Certifying the spin gap of benzocyclooctatetraene in the Hubbard model

The molecule is C₁₂H₁₀, with the SMILES C1=CC=Cc2ccccc2C=C1. Its 12 carbons, numbered in that order, have one π orbital each, and the 13 bonds are 1–2–…–12, 1–12 and 5–10. The Hamiltonian is H = −t Σ hᵢⱼ + U Σ nᵢ↑nᵢ↓, where hᵢⱼ = Σσ (c†ᵢσ cⱼσ + h.c.) hops along a bond. Here t = 1 and U = 3, so energies are in units of t.

For 12 π electrons in this finite lattice model, E(S) is the lowest energy with total spin S. Which spin lies lowest, and by how much?

Bounds are rounded outwards (lower ones down, upper ones up). Gaps and percentages come from the rounded numbers.

The Hückel levels are ±2.283, ±1.752, ±1.514, ±1.251, ±0.916 and ±0.144, so 12 free electrons close a shell below a gap of 0.288. Atom by atom, the frontier orbitals are (0.35, 0.35, −0.30, −0.39, 0.24, 0.18, −0.21, −0.21, 0.18, 0.24, −0.39, −0.30) at −0.144 and (0.35, −0.35, −0.30, 0.39, 0.24, −0.18, −0.21, 0.21, 0.18, −0.24, −0.39, 0.30) at 0.144. Atoms 1, 3, 5, 7, 9 and 11 form one sublattice, against six in the other, so Lieb's theorem gives S = 0, but not the size of the gap. The table has the first four of the seven possible spins.

S | multiplets | free electrons | E(S) ≤ (Lanczos vector)
0 | 226,512 | −15.72 | −8.809
1 | 382,239 | −15.43 | −8.529
2 | 196,625 | −13.60 | −7.468
3 | 44,044 | −11.10 | −5.989

The trial states suggest Δ = E(1) − E(0) ≈ 0.280, but a positive lower bound on Δ needs a lower bound on E(1) above −8.809. We minimize ⟨H⟩ over moments for which ⟨A†B⟩ is a positive semidefinite matrix, and verify the dual solution in interval arithmetic. The sector enters as ⟨A†Z⟩ = 0 for Z = Σnᵢ − 12 and the total Sᶻ − S and S⁺, which annihilate a multiplet's top state. Moments are averaged over particle–hole conjugation and the symmetry (1↔2, 3↔12, 4↔11, 5↔10, 6↔9, 7↔8). Rung 0 draws A and B from 1, cᵢσ, nᵢ, nᵢ↑nᵢ↓, cᵢ↑cᵢ↓ and the spins Sᵢ, and each later rung adds a family, all together with adjoints, spin-rotated images and i ↔ j.

rung | added | moments | seconds | E(0) ≥ | E(1) ≥ | Δ ≥ | Δ ≤
0 | – | 171 and 294 | 0.3 | −15.722 | −15.434 | −6.625 | 7.193
1 | nᵢ↓cᵢ↑ on the 12 atoms | 222 and 396 | 0.3 | −9.811 | −9.401 | −0.592 | 1.282
2 | Sᶻᵢcⱼ↑ + S⁻ᵢcⱼ↓ on the 13 bonds | 427 and 825 | 1.5 | −9.259 | −8.978 | −0.169 | 0.730
3 | Sᶻᵢcₖ↑ + S⁻ᵢcₖ↓ on the 16 pairs i, k two bonds apart | 884 and 1766 | 6.8 | −9.126 | −8.878 | −0.069 | 0.597
4 | c†ⱼ↓cᵢ↑cᵢ↓ on the 13 bonds | 1357 and 2755 | 20 | −9.121 | −8.861 | −0.052 | 0.592
5 | nᵢcⱼ↑ on the 13 bonds | 1938 and 3976 | 52 | −9.065 | −8.777 | 0.032 | 0.536

Rung 5 is the first to prove Δ > 0, and the last bracket is 180% as wide as the expected gap. For the other spins, rung 1 without the condition on S⁺ gives E(S) ≥ −8.361 for all S ≥ 2. So the ground state is a singlet, and these bounds put every other spin at least 0.032 higher. The differences of each rung's two lower bounds, 0.410, 0.281, 0.248, 0.260 and 0.288 from rung 1 on, are only estimates. At rung 3, a rotation-invariant mixture with only ⟨S²⟩ ≥ 2 has 884 moments and gives E(1) ≥ −9.117, a loss of 0.239. Keeping Sᶻ = 1 but dropping the condition on S⁺ gives −8.878, with no loss at these digits.

Some uncertified moments at rung 5, beside the symmetry-averaged trial states', are:

moment | S = 0, optimum | S = 0, trial | S = 1, optimum | S = 1, trial
⟨Sᶻ₁⟩ | 0.000 | 0.000 | 0.120 | 0.139
⟨Sᶻ₃⟩ | 0.000 | 0.000 | 0.066 | 0.052
⟨Sᶻ₄⟩ | 0.000 | 0.000 | 0.163 | 0.201
⟨Sᶻ₅⟩ | 0.000 | 0.000 | 0.044 | 0.037
⟨Sᶻ₆⟩ | 0.000 | 0.000 | 0.057 | 0.034
⟨Sᶻ₇⟩ | 0.000 | 0.000 | 0.050 | 0.037
⟨h₁₂⟩ | 1.162 | 1.248 | 0.969 | 0.896
⟨h₁,₁₂⟩ | 0.983 | 0.868 | 1.112 | 1.163
⟨h₃₄⟩ | 1.186 | 1.287 | 1.036 | 1.012
⟨h₄₅⟩ | 0.896 | 0.757 | 0.948 | 0.910
⟨h₅₆⟩ | 1.061 | 1.104 | 1.015 | 1.031
⟨h₅,₁₀⟩ | 0.892 | 0.974 | 0.863 | 0.905
⟨h₆₇⟩ | 1.174 | 1.160 | 1.157 | 1.206
⟨h₇₈⟩ | 1.089 | 1.146 | 1.072 | 1.079
electrons per orbital at −0.916 | 1.818 | 1.821 | 1.756 | 1.811
electrons per orbital at −0.144 | 1.291 | 1.473 | 1.063 | 1.034
electrons per orbital at 0.144 | 0.709 | 0.527 | 0.937 | 0.966
electrons per orbital at 0.916 | 0.182 | 0.180 | 0.244 | 0.189

For other values of U the first rungs give these lower bounds on Δ.

U | E(0) ≤ | E(1) ≤ | difference | rung 1 | rung 2 | rung 3
1 | −12.955 | −12.725 | 0.230 | 0.066 | 0.137 | 0.162
2 | −10.657 | −10.413 | 0.244 | −0.276 | −0.026 | 0.034
4 | −7.364 | −7.071 | 0.293 | −0.811 | −0.282 | −0.137
8 | −4.203 | −4.004 | 0.199 | −0.937 | −0.386 | −0.169
16 | −2.187 | −2.083 | 0.104 | −0.588 | −0.258 | −0.082